Extended Bose–Hubbard model on the plane of coupled ladders at filling 1/2

Each site of the infinite plane of coupled ladders (a square lattice whose horizontal bonds are, column by column, rungs and links) holds any number of bosons, n = b†b. A site has 2 leg bonds, 1 rung bond and 1 link bond.
H = −Σ_leg K_ij − ½ Σ_rung K_ij − ¼ Σ_link K_ij + (2/3) Σ_leg n_i n_j + (1/3) Σ_rung n_i n_j + (1/6) Σ_link n_i n_j + Σ u_i, with K_ij = b_i†b_j + h.c. and u = (5/2)n(n − 1).
Bound e, the lowest energy per site at mean density ⟨n⟩ = 1/2.

Bounds and percentage ranges are rounded outwards (lower ends down, upper ends up). Gaps and other percentages come from the printed numbers.

Anderson's bound writes H as a sum of overlapping cluster Hamiltonians h, each at least its lowest level. Single bonds need no chemical potential here. Each h conserves N = Σ n, so small N can be diagonalized (levels at or near the minimum are rounded down, to certified floors). For the tail of large N, h is bounded by a sum of one-site floors, since ±K_ij ≤ n_i + n_j, and n_i n_j ≥ 0.
A leg bond has h = −K₁₂ + (2/3)n₁n₂ + (4/11)(u₁ + u₂). On |1, 1⟩, |2, 0⟩ (symmetrized) it is [2/3, −2; −2, 20/11]. For N = 0…3 the lowest levels are 0, −1.0001, −0.839, 0.541. For whole n the floor is (10/11)n² − (21/11)n ≥ n − 24/11 on each end, so h ≥ N − 48/11, which is at least −0.3637 from N = 4 on.
A rung bond has 1/2 times the h of a leg bond.
A link bond has 1/4 times the h of a leg bond.
So e ≥ −1.0001 + 1/2 × (−0.5001) + 1/2 × (−0.2501) ≥ −1.376.

For the star of bonds around a site, let h be 0.59u + 0.34n at the centre, plus the mean of 0.3u + 0.27n − K + (2/3)n n_centre over its 2 leg neighbours, plus 0.07u + 0.04n − 0.25K + (1/6)n n_centre for its rung neighbour, plus 0.04u + 0.01n − 0.125K + (1/12)n n_centre for its link neighbour. For N = 0…5 the lowest levels are 0, −0.539, −0.6596, −0.6589, −0.569, −0.368, and none is below −0.070 from there to N = 10. For whole n the floor is 1.475n² − 2.51n ≥ 0.6n − 1.635 on the centre, 0.375n² − 0.74n ≥ 0.6n − 1.18 on each of 2 tips, 0.175n² − 0.385n ≥ 0.6n − 1.38 on one tip and 0.1n² − 0.215n ≥ 0.6n − 1.66 on one tip, so h ≥ 0.6N − 7.035, which is at least −0.435 from N = 11 on. The stars add up to H with u replaced by u + 0.66n, so e ≥ −0.33 − 0.6596 ≥ −0.990.

Trial states bound e from above. The best Gutzwiller product of one-site states that was found has probabilities P(0), P(1), … ≈ 0.540, 0.421, 0.038, 0.001, <0.001, … with |⟨b⟩| = 0.67. From its unrounded amplitudes, on-site energy 0.2061, neighbours' interaction 0.2292 and hopping −1.2225 give e ≤ −0.787. Products of clusters of 2 sites, holding 1/2 of the leg bonds, give −0.820. Those of 4 sites, holding 3/4 of the leg bonds, give −0.840.

In the table, a cluster's bonds first have equal weights within a class, each with its share of its ends. Then each u, n, K_ij and n_i n_j gets its own weight. The chemical potential is optimized for every entry. Sectors up to the listed N are certified one by one, on symmetric states, which hold the lowest level by Perron–Frobenius. Gaps from the reweighted bounds to −0.840 are relative to T = 1.22, the size of the hopping energy in the cluster product.
clusters | sites | N ≤ | states in the largest sector | e ≥ (equal) | e ≥ (reweighted) | gap | seconds
bonds | 2, 2, 2 | 24 | 13 | −1.376 | −1.376 | 44% | 0.2
4-rings | 4, 4 | 8 | 45 | −1.117 | −1.111 | 22% | 0.09
stars | 5 | 10 | 581 | −0.998 | −0.990 | 12% | 0.4
two 4-rings on one bond | 6, 6, 6 | 12 | 3108 | −1.017 | −0.980 | 11% | 2

Once averaged over the lattice's symmetries, a state has the same ⟨n⟩, ⟨u⟩ and ⟨K⟩ throughout each class, and reweighting exploits that. The optimum of the equally weighted two 4-rings on one bond has these uncertified averages (leaving out a cluster whose bonds' best weights are nearly 0, where any missing share lies):
part | averages | its best share of the class's u or K
α: 4 sites of degree 2 | ⟨n⟩ = 0.50, ⟨u⟩ = 0.123 | 0.19
β: 2 sites of degree 3 | ⟨n⟩ = 0.50, ⟨u⟩ = 0.145 | 0.47
4 leg bonds α–β | ⟨K⟩ = 0.93 | 0.67
2 rung bonds α–α | ⟨K⟩ = 0.91 | <0.01
1 rung bond β–β | ⟨K⟩ = 0.83 | 0.99
γ: 4 sites of degree 2 | ⟨n⟩ = 0.49, ⟨u⟩ = 0.113 | 0.09
δ: 2 sites of degree 3 | ⟨n⟩ = 0.51, ⟨u⟩ = 0.144 | 0.24
4 leg bonds γ–δ | ⟨K⟩ = 0.95 | 0.33
2 link bonds γ–γ | ⟨K⟩ = 0.83 | <0.01
1 link bond δ–δ | ⟨K⟩ = 0.75 | 0.99
After reweighting, ⟨u⟩ = 0.143 on sites, ⟨K⟩ = 0.94 on leg bonds, ⟨K⟩ = 0.87 to 0.89 on rung bonds and ⟨K⟩ = 0.87 to 0.89 on link bonds. Leaving the weights of n, of u or of the bonds unoptimized gives −0.984, −1.001 or −1.014. With all weights free, also making equivalent sites agree on every P(n) up to n = 4 adds nothing visible. Thus −0.980 ≤ e ≤ −0.840, and the Gutzwiller bound is too high by 4.3% to 16% of T.

With the hopping scaled by s, using reweighted two 4-rings on one bond:
s | e ≥ | Gutzwiller e ≤ | its largest |⟨b⟩|
1/4 | −0.110 | 0.001 | 0
1/2 | −0.370 | −0.210 | 0.62
3/4 | −0.668 | −0.488 | 0.65
5/4 | −1.302 | −1.098 | 0.68
3/2 | −1.628 | −1.416 | 0.68
2 | −2.291 | −2.068 | 0.69
As e is concave in s, the true hopping energy at s = 1 is at least (−2.291 + 0.84)/1 = −1.451 and at most (−0.84 + 0.11)/0.75 < −0.973.